Six neutrons in the 0h11/2 shell with a delta force: bounds on the ground state

Six neutrons occupy one j = 11/2 orbit, a finite basis of 12 states, as in the simplest model of ¹²⁶Sn on a ¹²⁰Sn core. In MeV,
H = −2 n₀ − 0.49 n₂ − 0.26 n₄ − 0.16 n₆ − 0.11 n₈ − 0.06 n₁₀,
where n_J counts the pairs of angular momentum J = 0, 2, …, 10. The pair energies are those of an attractive contact force, scaled and rounded. Bound E, the lowest of the 58 levels with any total spin I.

After allowing for any numerical error, bounds are rounded outwards (lower ones down, upper ones up), and the certificate's collected terms down. Gaps and percentages come from the printed numbers.

⟨H⟩ depends only on the mean n_J ≥ 0, so minimizing it under any conditions that every state obeys bounds E from below. There are 6·5/2 = 15 pairs, so E ≥ 15·(−2) = −30. That minimum has n₀ = 15.

The square of the rank-k multipole operator (k = 1, …, 11) can't be negative. Recoupled into pairs, it is G_k = 6 + 2 Σ R_k(J) n_J ≥ 0, with R_k(J) = −12{11/2 11/2 J; 11/2 11/2 k} (a 6j symbol). With v particles unpaired (the seniority), the quasi-spin Casimir gives n₀ = (6 − v)(8 − v)/24. The levels divide into 1 with v = 0, 5 with v = 2, 27 with v = 4 and 25 with v = 6, so n₀ ≤ 2.

Of these 12 inequalities the minimum violates seven. Each step imposes the violated one that raises the bound most. Only the closest runners-up are named, and bounds come from the unrounded minima.
1. G₁₁ = 6 − (58786 n₀ + 35530 n₂ + 10659 n₄ + 1463 n₆ + 77 n₈ + n₁₀)/29393 is −24 there. Imposing G₁₁ ≥ 0 gives E ≥ −7.3565, at n₀ ≈ 2.69 and n₆ ≈ 12.31. In its place, n₀ ≤ 2 would give −10.3700, G₃ (which was −24) would give −14.8200 and G₁ (which was −24) would give −14.8680.
2. Imposing n₀ ≤ 2 gives E ≥ −6.5125, at n₀ = 2, n₄ ≈ 4.32 and n₆ ≈ 8.68. In its place, G₉ (which was −8.9) would give −6.6944, G₁ (which was −9.5) would give −7.2917 and G₅ (which was −7.7) would give −7.3131.
3. G₁ = 6 − (286 n₀ + 262 n₂ + 206 n₄ + 118 n₆ − 2 n₈ − 154 n₁₀)/143 is −11.4 there. Imposing G₁ ≥ 0 gives E ≥ −6.0110, at n₀ = 2, n₂ = 31/19, n₈ ≈ 10.59 and n₁₀ ≈ 0.781. In its place, G₉ (which was −5.2) would give −6.2561.
4. G₃ = 6 − (6006 n₀ + 3198 n₂ − 1058 n₄ − 2730 n₆ + 294 n₈ + 2574 n₁₀)/3003 is −1.44 there. Imposing G₃ ≥ 0 gives E ≥ −6.0096, at n₀ = 2, n₂ = 35/23, n₆ ≈ 2.93, n₈ = 130/23 and n₁₀ ≈ 2.90. In its place, G₇ (which was −5.0) would give −6.0096.
Now all 12 hold. For a certificate, subtract the conditions with rounded multipliers, collect terms, and give all 15 pairs the lowest coefficient:
H ≥ H − 0.24211 G₁₁ − 1.3096 (2 − n₀) − 0.047144 G₁ − 0.00097131 G₃
≥ −4.360552 − 0.109950 n₀ − 0.109930 n₂ − 0.104631 n₄ − 0.109931 n₆ − 0.109931 n₈ − 0.109930 n₁₀
≥ −4.360552 − 15·0.109950 ≥ −6.0099. The unrounded certificate, which isn't printed, proves the stronger −6.0096.
Leaving out one group at a time, the linear program falls to −9.9545 without the odd-rank G_k, and can spare seniority or the even-rank G_k.

Trial states in this sector bound E from above. The one of seniority 0, with n_J ≈ 2.00, 1.00, 1.80, 2.60, 3.40, 4.20, gives E ≤ −5.9999. The best vector in 58 determinants (10 ms), with n_J ≈ 2.00, 1.00, 1.79, 2.60, 3.41, 4.19, gives E ≤ −6.0000. The best vector's excess of 0.0099 MeV over −6.0099 comes from the certificate's terms (multiplier times value in the unrounded state), led by 0.005319·1.79 for n₄ (96%). The other 4% is rounding and smaller terms.

For O of the form a†a†a† (T1) or a†a†a (T2), the three-body terms of O†O + OO† ≥ 0 cancel, which leaves 28 matrix conditions on the n_J, of size ≤ 6. Step 4 violates 18, above all T2 at rank 5/2. That one implies −75 n₀ − 42 n₂ + 225 n₄ − 24 n₆ + 46 n₈ − 46 n₁₀ ≥ 0, where step 4 has −158, and this cut alone gives −6.0041. With all 28, a minimum (uncertified) has n_J ≈ 2.00, 1.00, 1.79, 2.60, 3.41, 4.19.
conditions | E ≥ | gap | time
sum rules | −30.0000 | 733% | <1 ms
linear program | −6.0096 | 0.29% | 1 ms
+ T1 | −6.0044 | 0.13% | 20 ms
+ T2 | −6.0001 | 0.0031% | 60 ms
Gaps to the upper bound are shares of the 3.2727 MeV of binding below −2.7273, the mean energy of all states. So −6.0001 ≤ E ≤ −6.0000 MeV, with the lower bound from the T2 row, whose own certificate isn't printed.

For neighbouring particle numbers, the two lower bounds and the upper one are:
neutrons | levels | linear program | + T1, T2 | E ≤
4 | 33 | −4.01 | −4.01 | −4.00
5 | 49 | −4.29 | −4.21 | −4.00
6 | 58 | −6.01 | −6.01 | −6.00
7 | 49 | −6.29 | −6.21 | −6.00
8 | 33 | −8.01 | −8.01 | −8.00
The second difference E(5) + E(7) − 2E(6) is therefore between 1.58 and 2.02 MeV. So E(6) lies below the mean of its neighbours.